Weighted clusters for the spin-1/2 Heisenberg model on the rectangular lattice, J = (−1, 0.2)

Spins 1/2 sit on the infinite rectangular lattice (a square lattice of coupled chains). Its 2D cell has one site (A), and A(1,0) is A shifted by (1,0) cells. Each cell's two bonds form two symmetry classes:
class 1, J₁ = −1: A–A(1,0) (making chains)
class 2, J₂ = 0.2: A–A(0,1) (making chains)
H = Σ J Sᵢ·Sⱼ counts each bond once, with ħ = 1. Bound the ground-state energy per site, e.

Bounds are rounded outwards (lower ones down, upper ones up), and a tiny safety margin can shift even round values. Unless stated otherwise, gaps and percentages come from the printed numbers.

Let c₁, c₂ be the means of ⟨S·S⟩ over each class. Then e = −c₁ + 0.2 c₂. Adding angular momenta shows −c₁ ≥ −1/4 on a bond and 2c₂ ≥ −1 on a two-arm star (A, A(0,1), A(0,−1)). Multiplying by 1 and 0.1 and summing gives e ≥ −0.3500.

Any state bounds e from above. These repeat a unit along the given cell vectors, perhaps with commuting or disjoint gates on top, so that interval arithmetic can evaluate them on the infinite lattice.
optimized unit | repeated by | e ≤
two unentangled spins | (1,0) (0,2) | −0.3 + 10⁻⁶
two spins with 4 commuting gates exp(−iθSᶻSᶻ), one a bond, in local axes | (1,0) (0,2) | −0.3045
one 16-site cluster | (4,0) (0,4) | −0.3047
one 16-site cluster joined by four 4-site gates | (3,2) (2,−4) | −0.3068

For Anderson's cluster bound, spread one cell's total couplings, −1 for c₁ and 0.2 for c₂, over the matching terms in a cluster, to make an operator W. Averaged over its symmetry copies, ⟨W⟩ = e in the ground state, so e ≥ λ for its lowest eigenvalue λ. The weights can be tuned, and other terms added with weights that cancel over equivalent places, since neither changes that average. These are six of 45 clusters tried with tuned weights, each the best trade-off of bound and simplicity in its size range, except V, picked as a weaker contrast:
I, A with its four neighbours: A, A(0,1), A(0,−1), A(1,0), A(−1,0)
II, a square with four of its eight neighbours: A, A(1,0), A(1,1), A(0,1), A(−1,0), A(−1,1), A(0,−1), A(1,−1)
III, A with its four neighbours and four further sites: A, A(0,1), A(0,−1), A(1,0), A(−1,0), A(1,1), A(1,−1), A(−1,1), A(−1,−1)
IV, a class-1 bond with its six neighbours and four further sites: A, A(1,0), A(−1,0), A(2,0), A(0,1), A(0,−1), A(1,1), A(1,−1), A(−1,1), A(−1,−1), A(2,1), A(2,−1)
V, A with its four neighbours and eight further sites: A, A(0,1), A(0,−1), A(1,0), A(−1,0), A(2,0), A(−2,0), A(3,0), A(−3,0), A(1,1), A(1,−1), A(−1,1), A(−1,−1)
VI, a square with its eight neighbours and four further sites: A, A(1,0), A(1,1), A(0,1), A(−1,0), A(2,0), A(−1,1), A(2,1), A(0,−1), A(1,−1), A(0,2), A(1,2), A(−1,−1), A(2,−1), A(−1,2), A(2,2)

The table has certified lower bounds on e, with the number of free weights in brackets. The gap is from a row's best bound to the best trial state's energy, relative to that energy's magnitude, 0.3068.
cluster | sites | bonds by class | equal weights | tuned weights | added pair terms | added four-site terms | gap | seconds
I | 5 | 2+2 | −0.3359 | none free | none free | none free | 9.5% | <0.1
II | 8 | 5+5 | −0.3257 | −0.3235 (8) | −0.3216 (20) | −0.3215 (141) | 4.8% | 1
III | 9 | 6+6 | −0.3220 | −0.3203 (2) | −0.3196 (5) | −0.3196 (21) | 4.2% | 0.3
IV | 12 | 9+8 | −0.3195 | −0.3173 (4) | −0.3162 (11) | −0.3162 (139) | 3.1% | 20
V | 13 | 10+6 | −0.3219 | −0.3197 (4) | −0.3179 (15) | not run | 3.6% | 2
VI | 16 | 12+12 | −0.3199 | −0.3168 (6) | −0.3161 (21) | not run | 3.0% | 27
On VI, tuned weights close 24% of the gap from −0.3199 and added pair terms 5.3%. The 12 sites of IV beat the 13 of V by 0.0017.

Number the sites of IV from 1 to 12. Each row's terms share its weight evenly.
for | terms | equal weight | mean in a ground state of that W | tuned weight
c₁ | 1–2 | −1/9 | 0.241 | −0.411
c₁ | 1–3, 2–4 | −2/9 | 0.242 | −0.625
c₁ | 5–7, 6–8 | −2/9 | 0.246 | 0.027
c₁ | 5–9, 6–10, 7–11, 8–12 | −4/9 | 0.246 | 0.009
c₂ | 1–5, 1–6, 2–7, 2–8 | 0.1 | −0.356 | 0.117
c₂ | 3–9, 3–10, 4–11, 4–12 | 0.1 | −0.393 | 0.083
Equal weights let c₂ be −0.393 on 3–9 but −0.356 on the equivalent 1–5. Tuning gives these two terms the weights 0.021 and 0.029, and both means become −0.355 in a mixture of the tuned W's lowest states. For total Sᶻ = 0, 1, 2, 3, 4, W's lowest levels are −0.3172, −0.3172, −0.3172, −0.2969, −0.2706, and no other sector goes below the least of them. With these rounded weights, interval Cholesky factorization proves W ≥ −0.3173, so e ≥ −0.3173.

That optimum still tells apart operators that the lattice makes equivalent. Added terms equalize the sets (a) and (b) in turn, each the best of up to four tried, using three of the seven further free weights.
set | added terms | mean just before its turn | weight
(a) | S·S on 1–7, 1–8, 2–5, 2–6 | −0.309 | −0.003
(a) | S·S on 1–9, 1–10, 2–11, 2–12 | −0.294 | 0.048
(a) | S·S on 3–5, 3–6, 4–7, 4–8 | −0.324 | −0.045
(b) | S·S on 1–11, 1–12, 2–9, 2–10 | −0.284 | 0.021
(b) | S·S on 3–7, 3–8, 4–5, 4–6 | −0.302 | −0.021
The six earlier weights are now −0.53, −0.52, 0.005, 0.045, 0.179, 0.021. With this rounding, W ≥ −0.3163, so e ≥ −0.3163, a gain of 0.001. With unrounded weights, the two steps bring 88% and 12% of the gain. The table's −0.3162 comes from a separate certificate, with all eleven free weights tuned to seven decimals.

The best lower bound is the table's entry for VI with added pair terms, whose certificate isn't printed. So −0.3161 ≤ e ≤ −0.3068, which is 0.0068 to 0.0161 below the unentangled state's −0.3. Quantum Monte Carlo on 900 sites at temperature 1/40 gives an uncertified −0.3095 ± 0.0001, 71% of the way from the lower bound to the upper.
uncertified mean | optimum of cluster VI | best trial state | difference × coefficient in e
c₁ | 0.2469 | 0.2452 | 0.0017
c₂ | −0.3462 | −0.3079 | 0.0077
The last column adds up to 0.0094, which differs from cluster VI's gap of 0.0093 owing to rounding.

Retuning cluster IV, without added terms, at other values of J₂ gives these bounds, beside its uncertified means:
J₂ | e ≥ | c₁ | c₂
−0.4 | −0.3501 | 0.25 | 0.25
−0.2 | −0.3001 | 0.25 | 0.25
0 | −0.2501 | 0.25 | −0.05
0.4 | −0.3913 | 0.24 | −0.38
0.6 | −0.4703 | 0.23 | −0.40
1 | −0.6384 | 0.20 | −0.43
Used as a trial state at another J₂, the original ground state has energy e + (c₂)(J₂ − 0.2), which can't be below that row's bound. Since e ≤ −0.3068, J₂ = 0.6 gives c₂ ≥ (−0.4703 + 0.3068)/0.4 ≥ −0.409 and J₂ = 0 gives c₂ ≤ (−0.2501 + 0.3068)/(−0.2) ≤ −0.283.